Bound states of a tree with eight attractive vertices and one lead

The wires are CE, CF, IJ of length 1; AB, AC, AD, FG, FI, GH, IK, KL of length 2. A half-infinite lead starts at B. A continuous ψ has the energy ∫ψ′² + Σαψ(vertex)², with α = −3 at B, E and J; α = −2 at F, G, H, I and K; α = 0 at A, C, D and L. Count the levels λ = −κ² below the continuum, and bound them.

Bounds on λ and κ are rounded outwards (lower ones down, upper ones up), and for the supersolution κ coth κℓ is rounded down and κ/sinh κℓ up. Percentages and factors come from the printed bounds, and are rounded up.

For given vertex values, named after the vertices, the least energy is approached with ψ linear on the wires and nearly constant on the leads:

3A²/2 − 5B²/2 + 5C²/2 + D²/2 − 2E² − G² − 3H²/2 − 2J² − K² + L²/2 − AB − AC − AD − 2CE − 2CF − FG − FI − GH − 2IJ − IK − KL
= −(5/2)(B + A/5)² + (1/2)(D − A)² + (11/10)(A − 5C/11)² − 2(E + C/2)² + (61/22)(C − 22F/61)² − (3/2)(H + G/3)² − (5/6)(G + 3F/5)² − (37/610)(F + 305I/37)² − 2(J + I/2)² + (171/37)(I − 37K/342)² − (721/684)(K + 342L/721)² + (1063/1442)L².

With seven negative squares, there are exactly seven negative levels.

Cutting every wire at its midpoint lowers all levels, and forcing ψ = 0 at a vertex's neighbours raises the lowest. Either way, each attractive vertex is left at the centre of a star, whose κ solves one equation.

vertex | cut star | pinned star
B | κ[1 + tanh(κ)] = 3, κ ≤ 1.566 | κ[1 + coth(2κ)] = 3, κ ≥ 1.49
E, J | κ[tanh(κ/2)] = 3, κ ≤ 3.244 | κ[coth(κ)] = 3, κ ≥ 2.98
F, I | κ[tanh(κ/2) + 2 tanh(κ)] = 2, κ ≤ 1.005 | unbound: Σ1/ℓ = 2 ≥ 2
G, K | κ[2 tanh(κ)] = 2, κ ≤ 1.2 | κ[2 coth(2κ)] = 2, κ ≥ 0.957
H | κ[tanh(κ)] = 2, κ ≤ 2.066 | κ[coth(2κ)] = 2, κ ≥ 1.99

So −10.6 ≤ λ₁ ≤ −8.88.

For given vertex values, the least energy plus κ²∫ψ² is a quadratic form. Its matrix Q has the diagonal α + κ×(leads) + Σκ coth κℓ and the off-diagonals −κ/sinh κℓ. At κ = 3, (κ coth κℓ, κ/sinh κℓ) is (3.014, 0.300) for ℓ = 1; (3.000, 0.015) for ℓ = 2. Rounded down and applied to (1, 1, 1, 1, 22, 1, 1, 1, 1, 22, 1, 1), Q gives

A: 9.000×1 − 0.015×(1 + 1 + 1) = 8.955
B: 3.000×1 − 0.015×1 = 2.985
C: 9.028×1 − 0.015×1 − 0.300×(22 + 1) = 2.113
D: 3.000×1 − 0.015×1 = 2.985
E: 0.014×22 − 0.300×1 = 0.008
F: 7.014×1 − 0.300×1 − 0.015×(1 + 1) = 6.684
G: 4.000×1 − 0.015×(1 + 1) = 3.97
H: 1.000×1 − 0.015×1 = 0.985
I: 7.014×1 − 0.015×(1 + 1) − 0.300×22 = 0.384
J: 0.014×22 − 0.300×1 = 0.008
K: 4.000×1 − 0.015×(1 + 1) = 3.97
L: 3.000×1 − 0.015×1 = 2.985

Such a positive vector with no negative row (a supersolution) makes Q positive semidefinite, so λ₁ ≥ −9. In general Q has one negative pivot for each level below −κ². Take the pivots from A to L.

At κ = 2.998 they are 8.99, 3.00, 9.02, 3.00, 0.0030, 6.97, 4.00, 0.998, 7.01, 0.00013, 3.99, 3.00, and at 2.997 the negative one is J's −0.00087, so −8.9881 ≤ λ₁ ≤ −8.9820.
At κ = 2.995 they are 8.99, 2.99, 9.02, 3.00, 2.0×10⁻⁵, 1.95, 3.99, 0.995, 7.00, −0.0029, 3.99, 2.99, and at 2.994 the negative ones are E's −0.00097 and J's −0.0039, so −8.9701 ≤ λ₂ ≤ −8.9640.
At κ = 2.002 they are 6.01, 1.00, 6.16, 2.00, −0.973, 4.04, 2.01, 0.00067, 4.08, −0.998, 2.01, 2.00, and at 2.001 the negative ones are E's −0.97, H's −0.00034 and J's −1.0, so −4.0081 ≤ λ₃ ≤ −4.0040.
At κ = 1.499 they are 4.52, 0.00051, 4.77, 1.45, −1.45, 2.57, 1.00, −0.516, 2.66, −1.53, 1.01, 1.48, and at 1.498 the negative ones are B's −0.0015, E's −1.4, H's −0.52 and J's −1.5, so −2.2471 ≤ λ₄ ≤ −2.2440.
At κ = 1.02 they are 3.17, −0.948, 3.68, 1.03, −1.87, 1.26, 0.052, −2.33, 1.35, −2.20, 0.069, 0.0035, and at 1.019 the negative ones are B's −0.95, E's −1.9, H's −2.4, J's −2.2 and L's −0.030, so −1.0404 ≤ λ₅ ≤ −1.0383.
At κ = 0.955 they are 2.99, −1.08, 3.54, 0.970, −1.92, 1.10, −0.081, 0.034, −0.910, −0.895, 0.172, 0.510, and at 0.954 the negative ones are B's −1.1, E's −1.9, G's −0.083, I's −6.3, J's −1.6 and L's −9.3, so −0.9121 ≤ λ₆ ≤ −0.9101.
At κ = 0.381 they are 1.78, −2.14, 2.58, 0.479, −2.33, −0.079, 1.81, −1.52, −0.659, −0.507, 0.394, 0.068, and at 0.38 the negative ones are B's −2.1, E's −2.3, F's −0.080, H's −1.5, I's −0.67, J's −0.52 and L's −0.014, so −0.14517 ≤ λ₇ ≤ −0.14440.

Against those upper bounds, κ² of the deepest cut stars overstates the binding energies by at most 18%, 18%, 6.7%, 9.3%, 39%, 59% and a factor of 7.0, and the supersolution, with κ set just above the numerical ground state's, overstates the first by at most 0.21%.